Delsarte–Yudin and Cohn–Woo three-point bounds for 68 particles on the sphere S⁶ with the long-range repulsion −r

N = 68 classical particles lie on the unit sphere in ℝ⁷, and r is the chord between two. The energy E sums −r over all 2278 pairs, and E₀ is its minimum.

Bounds are rounded outwards (lower ones down, upper ones up). The percentages that pairs and triples leave or close come from the printed bounds.

With t = x·y = 1 − r²/2, a pair has f(t) = −(2 − 2t)^(1/2). The zonal polynomials of S⁶ are P₁ = t, P₂ = (7t² − 1)/6, P₃ = (3t³ − t)/2, P₄ = (33t⁴ − 18t² + 1)/16, P₅ = (143t⁵ − 110t³ + 15t)/48, P₆ = (143t⁶ − 143t⁴ + 33t² − 1)/32, … By the addition theorem, each structure factor S_k = 1 + (1/34) Σ_pairs P_k(t) is a sum of squares. For h = Σ c_k P_k,
E = 2312 c₀ − 34 h(1) + Σ_pairs (f − h) + 34 Σ_(k≥1) c_k S_k,
so E₀ ≥ 2312 c₀ − 34 h(1) if h ≤ f and c₁, c₂, … ≥ 0.

Where should h touch f? The uniform moments are ⟨t^j⟩ = 0, 1/7, 0, 1/21, 0, 5/231, … If S₁ to S_m vanished, a particle's 67 partners would have Σ t^j = 68⟨t^j⟩ − 1 = −1, 61/7, −1, 47/21, −1, 109/231, … up to j = m. Rule m, the Gauss or Radau quadrature for these sums, puts w partners at each root t of a polynomial. As f's derivatives are nonnegative, its Hermite interpolant there is an h ≤ f. Each has c_k ≥ 0, and proves E₀ ≥ 34 Σ w f. The last column is the rule's own 1 + Σ w P_(m+1)(t), which no real configuration can make negative. All entries are calculated from the unrounded t and w.
m | polynomial | t (w) | f(t) | lower bound | S_(m+1)
1 | 67t + 1 | −0.015 (67) | −1.425 | −3245.6 | −10
2 | (t + 1)(77t − 9) | −1 (7.91), 0.117 (59.09) | −2.000, −1.329 | −3207.9 | −10
3 | 70t² + 7t − 9 | −0.412 (30.25), 0.312 (36.75) | −1.680, −1.173 | −3194.14 | −2.1
4 | (t + 1)(81t² − 4t − 9) | −1 (1.41), −0.310 (34.61), 0.359 (30.98) | −2.000, −1.618, −1.132 | −3192.883 | −0.95
5 | 99t³ + 63t² − 19t − 7 | −0.766 (4.48), −0.246 (33.89), 0.376 (28.63) | −1.880, −1.578, −1.117 | −3192.680 | 2.3
At m = 6, the rule has a root outside (−1, 1). Rule 5 has S₇ = 2.3, S₈ = −0.21, S₉ = 0.44, S₁₀ = 1.5, S₁₁ = 1.1. Imposing S_k ≥ 0 up to k = 20 gives −3192.677.

For an explicit h of degree 5, round the nodes to −0.8, −0.8, −0.2, −0.2, 0.4, 0.4 (doubled where h is tangent). Calculated unrounded and shown to 6 decimals, f's divided differences are
order 0: −1.897367, −1.897367, −1.549193, −1.549193, −1.095445, −1.095445
order 1: 0.527046, 0.580289, 0.645497, 0.756247, 0.912871
order 2: 0.088737, 0.108681, 0.184583, 0.26104
order 3: 0.033239, 0.063252, 0.127428
order 4: 0.025011, 0.05348
order 5: 0.023724
h = −1.897367 + 0.527046(t + 0.8) + 0.088737(t + 0.8)² + 0.033239(t + 0.8)²(t + 0.2) + 0.025011(t + 0.8)²(t + 0.2)² + 0.023724(t + 0.8)²(t + 0.2)²(t − 0.4)
= −1.414286 + 0.70651t + 0.176647t² + 0.095597t³ + 0.06297t⁴ + 0.023724t⁵
= −1.386052 + 0.74197 P₁ + 0.180852 P₂ + 0.075898 P₃ + 0.030531 P₄ + 0.007963 P₅.
Here f − h = (t + 0.8)²(t + 0.2)²(t − 0.4)² f⁽⁶⁾(ξ)/720 ≥ 0, h(1) = −0.348838 and E₀ ≥ −3192.70.

Could real particles follow rule 5? Call its shells A, B, C. The polynomials ℓ_a = Σ ℓ_ak P_k that are 1 on shell a and 0 on the others are 0.0851 − 0.2186 P₁ + 1.4411 P₂, 0.4483 − 1.2078 P₁ − 2.6492 P₂, 0.4667 + 1.4264 P₁ + 1.2081 P₂. Sums of their products would be uniform averages, so a pair in shell c, at t, would carry 68 Σ ℓ_ak ℓ_bk P_k(t)/n_k − ℓ_a(1)δ_bc − ℓ_b(1)δ_ac triangles with the other sides a and b, where n_k = 1, 7, 27 counts harmonics. The table uses the unrounded t and ℓ, and takes each triangle on one of its sides.
ab on c | Gram determinant | count
AA on A | −1.662 | 0.234
AB on A | −0.524 | −0.951
AC on A | 0.125 | 4.194
BB on A | 0.2 | 11.971
BC on A | 0.353 | 22.87
CC on A | −0.086 | 1.567
BB on B | 0.789 | 15.299
BC on B | 0.784 | 16.01
CC on B | 0.588 | 9.6
CC on C | 0.683 | 16.023
The count is negative for AB on A. The count is positive, although a negative determinant forbids the triangle, for AA on A and CC on A.

For three distinct particles x, y, z let u = x·y, v = x·z, p = y·z − uv and q = (1 − u²)(1 − v²). The zonal polynomials of the azimuths about x become Q₀ = 1, Q₁ = p, Q₂ = (6p² − q)/5, Q₃ = (8p³ − 3pq)/5, Q₄ = (80p⁴ − 48p²q + 3q²)/35, Q₅ = (24p⁵ − 20p³q + 3pq²)/7, … Averaged over triples, M_k[i, j] = 66⟨u^i v^j Q_k⟩ + ⟨u^(i+j) (1 − u²)^k⟩ is positive semidefinite, by the same addition theorem, and the Gram determinant requires q ≥ p². A semidefinite program adds this up to total degree D, and interval arithmetic verifies its bound.
D | moments | nearest shells t (w) with w > 0.06, uncertified | lower bound | seconds
10 | 66 | −1 (0.3), −0.87 (1.2), −0.52 (9), −0.2 (28.6), 0.38 (27.8) | −3192.651 | 0.8
12 | 101 | …, −0.5 (10.1), −0.2 (26.4), 0.19 (3.5), 0.39 (25.4), 0.56 (0.2) | −3192.6267 | 0.9
14 | 146 | …, −0.52 (6.6), −0.33 (14), −0.12 (17.6), 0.33 (8.8), 0.4 (18.8) | −3192.6174 | 3.4
16 | 203 | …, −0.43 (11.5), −0.23 (16.7), −0.04 (9.4), 0.37 (24.9), 0.49 (2) | −3192.6008 | 24

The best of 1000 numerical descents has, numerically, 34 kinds of site, with t from −1 to 0.521. Its verified energy gives −3192.6008 ≤ E₀ ≤ −3192.5461. Random positions average −3155.67, so the correlation energy (the amount that the upper bound saves) is 36.88. Pairs alone leave 0.35% of the correlation energy. Triples close 19.9% of that at D = 10, 38.4% at D = 12, 45.5% at D = 14 and 58.2% at D = 16, leaving 0.15%.

At D = 12 the gain over pairs (uncertified) falls to 92% without M₀, 40% without M₁, 40% without M₂ and 68% without M₃. It stays above 95% without any one of q ≥ p², M₄ and M₅. These tests don't cover the other constraints. At D = 16, S₁ to S₉ are 0, 0.00023, 0, 0.00092, 0.058, 2.8, 1.0, 0.94, 0.23 in the relaxed optimum (where 0 means under 10⁻⁴) and 0, 2.6×10⁻⁵, 0, 0.0041, 0, 3.4, 0, 1.6, 0 in the trial. On the trial, the certificate's slack comes from penalized triangles (62%), M₄ (19%), M₃ (11%) and smaller terms (8%). No pair's slack can exceed the gap, so interval bounds on it show that a ground state has every r ≥ 0.12.